²²O in the d5/2–s1/2–d3/2 shell model with a surface delta force, spin 2

²²O is modelled as six neutrons outside an inert ¹⁶O core, in the finite basis of the orbits 0d5/2, 1s1/2 and 0d3/2 at ε = 0, 0.9 and 5.1 MeV. They interact only through the surface delta force −4πA δ(Ω₁₂), with all radial integrals set to 1 and A = 0.7 MeV. Bound E, the lowest of the 33 levels with spin I = 2.

Bounds are rounded outwards (lower ones down, upper ones up). Gaps come from the printed numbers.

Diagonal elements of the interaction V, in MeV:
d5/2–d5/2, J = 0, 2, 4: −2.10, −0.48, −0.20
d5/2–s1/2, J = 2, 3: −0.84, 0
d5/2–d3/2, J = 1…4: 0, −0.24, 0, −0.80
s1/2–s1/2, J = 0: −0.70
s1/2–d3/2, J = 1, 2: 0, −0.56
d3/2–d3/2, J = 0, 2: −1.40, −0.28
Between J = 0 pairs in d5/2, s1/2, d3/2, V ≈ [−2.10, −1.21, −1.71; −1.21, −0.70, −0.99; −1.71, −0.99, −1.40].

Average over all determinants of (d5/2)⁶. Pair counts times means of the unrounded V are 15·(−0.420) for d5/2–d5/2. With Σε = 0, this centroid, taken without regard to spin, is −6.30.

H is the sum over 15 pairs of V + (ε₁ + ε₂)/5, whose lowest eigenvalues are at least −3.634 (J = 0), −1.878 (J = 2), −0.442 (J = 4) and 0.066 (J = 2). So E ≥ 15·(−3.634) ≥ −54.51. By Yang's bound one pair state holds at most 6·8/(2·12) = 2 pairs, so filling the multiplets gives E ≥ 2·(−3.634) + 10·(−1.878) + 3·(−0.442) ≥ −27.38.

Minimizing ⟨H⟩ over two-body density matrices that obey necessary conditions gives a lower bound. Coupled to good angular momentum, the matrix has 30 entries, with ⟨I²⟩ = 6 (which fixes the spin only on average). D, Q and G require ⟨O†O⟩ ≥ 0 for O = aa, a†a† and a†a, and T1 and T2 require ⟨O†O + OO†⟩ ≥ 0 for a†a†a† and a†a†a, in blocks labelled by the rank of O. Where a row's optimum clearly violates a block not yet imposed, one is named.
conditions | blocks, largest size | E ≥ | gap | violated eigenvalue | time
D | 5, 5 | −28.21 | 521% | G(1): −2.7 | 20 ms
DQ | 10, 5 | −27.80 | 512% | G(1): −2.0 | 30 ms
DG | 11, 8 | −7.68 | 33% | Q(0): −0.11 | 40 ms
DQG | 16, 8 | −7.49 | 28% | T2(1/2): −0.067 | 50 ms
+T1 | 22, 10 | −7.30 | 24% | T2(1/2): −0.045 | 60 ms
+T2 | 29, 32 | −7.22 | 22% | – | 0.2 s
From above, diagonalization (109 states, 20 ms) gives −6.31. So −7.22 ≤ E ≤ −6.31 MeV, with the lower bound from the +T2 row, whose own certificate isn't printed. Gaps to that upper bound are shares of 4.20 MeV, the depth of V's lowest eigenvalue.

In the trial state, the DQG certificate's squares make up its gap of 1.18 MeV (G 88%, Q 8%, D 4%). Of its 6 G blocks, these matter most. Listed, from unrounded values, are the lowest eigenvalue at the DQ optimum, the MeV lost if the block is dropped, its squares' value in the trial state, and the main transitions in its leading square.
block | eigenvalue | loss | value | transitions
(1) | −2.00 | 3.1 | 0.57 | 56% d3/2→d5/2, 33% d3/2→d3/2, 4% s1/2→s1/2
(2) | −1.13 | 0.24 | 0.17 | 72% d3/2→d5/2, 16% d3/2→s1/2
(3) | −1.13 | 0.056 | 0.30 | 43% d3/2→d5/2, 39% d5/2→d5/2, 12% s1/2→d5/2

The orbits' occupations (uncertified), and the number of pairs in the fullest J = 0 state:
optimum | d5/2 | s1/2 | d3/2 | pairs
DQ | 3.00 | 1.00 | 2.00 | 7.80
DQG | 4.72 | 1.06 | 0.22 | 1.29
+T1 | 4.71 | 1.05 | 0.24 | 1.31
+T2 | 4.74 | 1.07 | 0.19 | 1.20
diagonalization | 4.76 | 1.14 | 0.10 | 0.64

The lowest level of each of these spins, with the same H, has these two lower bounds and upper bound:
I | DQG | +T2 | E ≤
0 | −8.13 | −8.02 | −8.01
2 | −7.49 | −7.22 | −6.31
4 | −5.54 | −4.90 | −4.49
6 | −1.91 | −0.06 | 0.19
Above the I = 0 level, I = 2 lies at 0.79 to 1.71, I = 4 lies at 3.11 to 3.53 and I = 6 lies at 7.95 to 8.21 MeV. A mixture of the I = 0 and 4 trial states has the same ⟨I²⟩ as I = 2 and an energy of at most −6.95, so no further positivity condition could lift that spin's bound above that energy.